Partition function of an Ising spin glass on a random graph

Spins σ = ±1 on sites a to h have H = −ΣJσσ′ over 15 bonds.
J = 1: ce, dg, eg
J = −1: af, bc, ch, ef, eh
J = 3: de, fh
J = −3: ab, ac, ad, be, bf
Bound ln Z at kT = 4.

Bounds are rounded outwards (lower ones down, upper ones up), and the gaps between them come from the printed numbers.

As a trial state, keep only the tree ac, ad, bf, ch, de, dg, fh. Correlations multiply along it, with t₁ = tanh(1/4) = 0.2449 and t₃ = tanh(3/4) = 0.6351, so the other bonds' J⟨σσ⟩ are: ab via chf, 3t₁t₃³; af via ch, −t₁t₃²; bc via fh, −t₁t₃²; be via fhcad, −3t₁t₃⁵; ce via ad, t₃³; ef via dach, t₁t₃⁴; eg via d, t₁t₃; eh via dac, t₁t₃³. Gibbs–Bogoliubov adds (t₁t₃ − 2t₁t₃² + t₃³ + 4t₁t₃³ + t₁t₃⁴ − 3t₁t₃⁵)/T to 8 ln 2 + 5 ln cosh(3/4) + 2 ln cosh(1/4), so ln Z ≥ 7.005. Retuning the tree's correlations gives 7.044, with dg moving most, to 0.41.

If a random tree contains each bond with probability ρ, then H is the mean of tree models with couplings J/ρ, and convexity bounds ln Z from above. With the three trees
ac, af, bc, be, de, dg, fh
ab, ad, ce, ch, de, ef, eg
ab, ac, ad, be, bf, eg, eh
equally likely, ln Z ≤ 8 ln 2 + (10/3) ln cosh(9/8) + (7/3) ln cosh(3/4) + (2/3) ln cosh(9/4) + (2/3) ln cosh(3/8) ≤ 9.013. Weighting all spanning trees by Π|J| makes ρ = |J| times the effective resistance: it runs from about 0.24 on ef to about 0.70 on fh. The unrounded values give 8.934.

Any n sites can hold Σρ ≤ n − 1, and within that limit the best ρ evens out |J|/ρ. Taking the densest part each time, and then contracting it, gives the bonds among a, b, c, d, e, f, h, with Σ|J| = 27 for six tree bonds; then dg, eg, with Σ|J| = 2 for one tree bond. So ln Z ≤ 8 ln 2 + 6 ln cosh(9/8) + ln cosh(1/2) ≤ 8.858, whatever the signs.

Splitting Z by the relative signs of some spins merges them into one, which feels the sum of their fields. Each line bounds one branch's ln Z with its own best ρ, after any constant ΣJσσ′/T among the merged spins.
a = e: field −6b − 2c − 2f + g − h; 7 ln 2 + ln cosh(3/2) + ln cosh(5/4) + 2 ln cosh(1) + 2 ln cosh(1/4) ≤ 7.2727
a = −e: field −4c − 6d − g + h; 7 ln 2 + ln cosh(3/2) + ln cosh(1) + 3 ln cosh(3/4) + ln cosh(1/2) ≤ 7.0362
a = e = b: field −3c − 5f + g − h; −3/2 + 6 ln 2 + ln cosh(5/4) + 2 ln cosh(1) + 2 ln cosh(1/4) ≤ 4.225
a = e = −b: field −c + f + g − h; 3/2 + 6 ln 2 + ln cosh(3/4) + 2 ln cosh(1/2) + 2 ln cosh(1/4) ≤ 6.220
a = −e = b: field −5c − 6d − 3f − g + h; 6 ln 2 + ln cosh(3/2) + ln cosh(5/4) + 2 ln cosh(1) + ln cosh(1/2) ≤ 6.638
a = −e = −b: field −3c − 6d + 3f − g + h; 6 ln 2 + ln cosh(3/2) + 3 ln cosh(11/12) + ln cosh(1/2) ≤ 6.250
a = e = b = h: field −4c − 2f + g; −7/4 + 5 ln 2 + ln cosh(1) + ln cosh(1/2) + 2 ln cosh(1/4) ≤ 2.332
a = e = b = −h: field −2c − 8f + g; −5/4 + 5 ln 2 + ln cosh(2) + ln cosh(1/2) + 2 ln cosh(1/4) ≤ 3.723
a = e = −b = h: field −2c + 4f + g; 5/4 + 5 ln 2 + ln cosh(1) + ln cosh(1/2) + 2 ln cosh(1/4) ≤ 5.332
a = e = −b = −h: field −2f + g; 7/4 + 5 ln 2 + ln cosh(1/2) + 2 ln cosh(1/4) ≤ 5.398
a = −e = b = h: field −6c − 6d − g; 1/4 + 5 ln 2 + 2 ln cosh(3/2) + ln cosh(1/2) ≤ 5.547
a = −e = b = −h: field −4c − 6d − 6f − g; −1/4 + 5 ln 2 + 2 ln cosh(3/2) + ln cosh(1) + ln cosh(1/2) ≤ 5.481
a = −e = −b = h: field −4c − 6d + 6f − g; 1/4 + 5 ln 2 + 2 ln cosh(3/2) + ln cosh(1) + ln cosh(1/2) ≤ 5.981
a = −e = −b = −h: field −2c − 6d − g; −1/4 + 5 ln 2 + ln cosh(3/2) + 2 ln cosh(1/2) ≤ 4.312
The table sums Z over these branches and those of further splits, giving each its own retuned tree for the lower bound. The spins are picked greedily for the upper bound, in an untimed search. Gaps are relative to ln Z − 8 ln 2, which by enumeration is 1.728.
spins merged | ln Z ≥ | ln Z ≤ | gap | time
ae | 7.222 | 7.855 | 37% | 0.07 s
aeb | 7.232 | 7.525 | 17% | 0.09 s
aebh | 7.270 | 7.277 | 0.41% | 0.08 s
aebhd | 7.272 | 7.273 | 0.058% | 0.03 s

Of seven rings of 3 bonds, abc, abf and bef are frustrated; of 13 rings of 4 bonds, abec, abed, acef, achf, adef, bcef, bchf and behf are frustrated. Enumeration gives the levels −19 (×2), −17 (×2), −15 (×6), −13 (×4), … and ln Z = 7.273. Bethe's choice ρ = 1 gives 7.600, which the bounds already show to be too high. At other temperatures, without branching, ln Z is bounded as follows.
T | tree ≥ | exact | reweighted ≤
16 | 5.64 | 5.68 | 5.79
8 | 5.94 | 6.04 | 6.48
2 | 10.83 | 10.94 | 15.39
1 | 19.86 | 19.87 | 29.72